The second S° level of three bosons on a centre of charge 5, from its neighbours in Z

Three identical spinless bosons of unit mass and charge −1 move around a fixed charge Z = 5. In the continuum and in atomic units, H = Σᵢ(pᵢ²/2 − 5/rᵢ) + Σᵢ<ⱼ 1/rᵢⱼ. The sector S° has L = 0 and odd parity, with multiplets at E₁ ≤ E₂ ≤ …. Separate calculations give lower bounds on Y = E₁ + E₂ for two other values of the attracting charge Z, and for each two orthonormal trial states whose sums have kinetic energy at most T, ⟨Σ1/rᵢ⟩ at least A and repulsion at most B:
Z | Y ≥ | T | A | B
4 | −5.46885 | 5.46878 | 3.00481 | 1.08170
6 | −13.19310 | 13.19302 | 4.71107 | 1.88043
For Z = 5 it's also known that −4.50785 ≤ E₁ ≤ −4.50469.
What do these prove about E₂ at Z = 5, with no new integrals?

Bounds are rounded outwards (lower ones down, upper ones up), with square roots rounded up and Y/Z² down. Gaps come from the printed bounds.

E₂ isn't a minimum over states, but by Ky Fan's principle Y is a minimum over orthonormal pairs (in one component of each multiplet), so each row gives an upper bound T − 5A + B. Shrinking all lengths by s makes that s²T − s(5A − B), whose least value is −(5A − B)²/(4T).
From Z = 4: 5A − B = 13.94235, so Y ≤ −8.47357 as it stands, and Y ≤ −8.88631 at s ≈ 1.2747.
From Z = 6: 5A − B = 21.67492, so Y ≤ −8.48190 as it stands, and Y ≤ −8.90247 at s ≈ 0.8215.

Without repulsion the sector begins with 2p3p4p and 2p3d4d at −5.29514, so Y ≥ −(61/144)Z² ≥ −10.59028. Gaps below are measured from −8.90247, relative to the 1.68781 between these two.

1. In lengths 1/Z, H/Z² has a unit attracting charge and a positive repulsion of strength 1/Z. So Y/Z² can only rise as Z falls, and Y ≥ (5/6)² × (−13.19310) ≥ −9.16188, a gap of 15%.
2. A minimum of linear functions of Z is concave, and lies above its chords. As 5 = (1/2)·4 + (1/2)·6, Y ≥ (1/2)(−5.46885) + (1/2)(−13.19310) ≥ −9.33098, a gap of 25%. Even −(61/144)Z² alone would lose (61/144) × 1 × 1 = 0.424 to this chord, against the 0.429 lost here.
3. Likewise Y/Z² is concave in 1/Z. As 1/5 = (2/5)/4 + (3/5)/6, Y ≥ 25[(2/5)(−0.34180313) + (3/5)(−0.36647500)] ≥ −8.91516, a gap of 0.75%.
4. By the dilation above, √(−Y) is a maximum of the linear functions (ZA − B)/(2√T), so it's convex in Z. Then √(−Y) ≤ (1/2) × 2.3385573 + (1/2) × 3.6322308, and Y ≥ −8.91258, a gap of 0.60%.
5. Its slope never exceeds the limit √(61/144), so Z = 4 alone gives √(−Y) ≤ 2.3385573 + 1 × 0.6508542, and Y ≥ −8.93659, a gap of 2.0%.

Thus −8.91258 ≤ Y ≤ −8.90247, by step 4. Subtracting the opposite bounds on E₁ gives −4.40789 ≤ E₂ ≤ −4.39462, and E₂ − E₁ ≥ 0.09680. Uncertified, an interpolation of separate variational energies at Z = 4, 6, 10 and 18 gives Y ≈ −8.90621, and step 4 with those energies as inputs gives −8.91250. So of the gap of 0.01011, about 0.00374 is in the borrowed trial states, 0.00629 in the chord and 0.00008 in the given lower bounds.